Ga²⁵⁺ with a weaker or stronger exclusion principle

Ga²⁵⁺ (carbon-like gallium) has 6 electrons and a fixed nucleus, with H = Σᵢ(−½∇ᵢ² − 31/rᵢ) + W (continuum, nonrelativistic, atomic units), where W sums 1/rᵢⱼ over 15 pairs. Suppose that the electrons were fermions with g spin states: g = 2 is the real case, and g = 6 has the same lowest energy as bosons. Bound the lowest energy E(g) for g = 1, 2, 4, 5 and 6.

Bounds on energies and on their ratios are rounded outwards (lower ones down, upper ones up). Gaps and percentages come from the printed numbers.

Without W, shell n holds gn² particles at −480.5/n²:

g | shell populations | Σ 1/(2n²) | E(g) ≥
1 | 1, 4, 1 | 19/18 | −1014.4
2 | 2, 4 | 3/2 | −1441.5
4 | 4, 2 | 9/4 | −2162.3
5 | 5, 1 | 21/8 | −2522.7
6 | 6 | 3 | −2883.0

Smearing the 6 electrons to Gaussians of width s lowers their repulsion, and their difference from a screening charge (charges q shaped like exp(−r²/a²)) has a positive Coulomb energy. Dropping that square gives Onsager's inequality W ≥ Σᵢu(rᵢ) − D, with u(r) = maxₛ[Σq erf(r/√(a² + s²))/r − 1/(√(2π)s)] and D = ΣΣqq′/√(π(a² + a′²)). That leaves independent electrons, whose lowest levels we add up. This holds for every g, with g(2l + 1) places in each level of −½∇² − 31/r + u.

For g = 1, (q, a) = (1.2, 0.071), (3.28, 0.17), (1.5, 0.42) gives D ≤ 76.61 and, per electron, the lower bounds 1s −450.04, 2s −99.72, 2p³ −97.74, 3s −41.45, so E(1) ≥ −884.43 − 76.61 ≥ −961.1. Hartree–Fock for 1s 2s 2p³ 3s gives E(1) ≤ −948.8.

For g = 2, (q, a) = (1.51, 0.049), (1.89, 0.12), (2.58, 0.23) gives D ≤ 106.74 (the unrounded sum of self-energies near 18.6, 11.9, 11.5 and cross terms near 24.8, 18.7, 21.2) and, per electron, the lower bounds 1s² −439.68, 2s² −96.69, 2p² −93.97, so E(2) ≥ −1260.68 − 106.74 ≥ −1367.5. Hartree–Fock for 1s² 2s² 2p² gives E(2) ≤ −1343.4.

For g = 4, (q, a) = (1.77, 0.034), (2.19, 0.067), (2, 0.21) gives D ≤ 172.34 and, per electron, the lower bounds 1s⁴ −421.20, 2s² −93.69, so E(4) ≥ −1872.18 − 172.34 ≥ −2044.6. Hartree–Fock for 1s⁴ 2s² gives E(4) ≤ −1995.2.

For g = 5, (q, a) = (1.89, 0.031), (2.88, 0.062), (1.19, 0.19) gives D ≤ 223.46 and, per electron, the lower bounds 1s⁵ −410.47, 2s −91.81, so E(5) ≥ −2144.16 − 223.46 ≥ −2367.7. Hartree–Fock for 1s⁵ 2s gives E(5) ≤ −2303.2.

For g = 6, (q, a) = (2.67, 0.032), (3.27, 0.068) gives D ≤ 282.70 (the unrounded sum of self-energies near 88.9, 62.7 and a cross term near 131) and, per electron, the lower bounds 1s⁶ −399.86, so E(6) ≥ −2399.16 − 282.70 ≥ −2681.9. Hartree–Fock for 1s⁶ gives E(6) ≤ −2600.7. By hand, 6 copies of exp(−ζr) with ζ = 31 − 5 × 5/16 = 29.4375 give −6ζ²/2 ≤ −2599.6.

Each gap, split by evaluating the steps in the determinant, against its exchange and self-interaction energy X (uncertified):

g | gap | gap/upper bound's size | smearing loss | dropped square | the rest | X | gap/X
1 | 12.3 | 1.3% | 5.1 | 7.0 | 0.2 | 27.5 | 0.45
2 | 24.1 | 1.8% | 12.4 | 11.3 | 0.4 | 32.9 | 0.73
4 | 49.4 | 2.5% | 26.0 | 22.9 | 0.5 | 42.7 | 1.2
5 | 64.5 | 2.8% | 33.2 | 30.7 | 0.6 | 48.8 | 1.3
6 | 81.2 | 3.1% | 41.1 | 39.3 | 0.8 | 54.8 | 1.5

Thomas–Fermi theory would make E proportional to g^(2/3), which ratios of the bounds can test.

g | (g/2)^(2/3) | E(g)/E(2), certified | that scaling is
1 | 0.630 | 0.693 to 0.716 | too small
4 | 1.587 | 1.459 to 1.522 | too large
5 | 1.842 | 1.684 to 1.763 | too large
6 | 2.080 | 1.901 to 1.997 | too large

So the exclusion principle costs Ga²⁵⁺ between 1233.2 and 1338.5 hartree.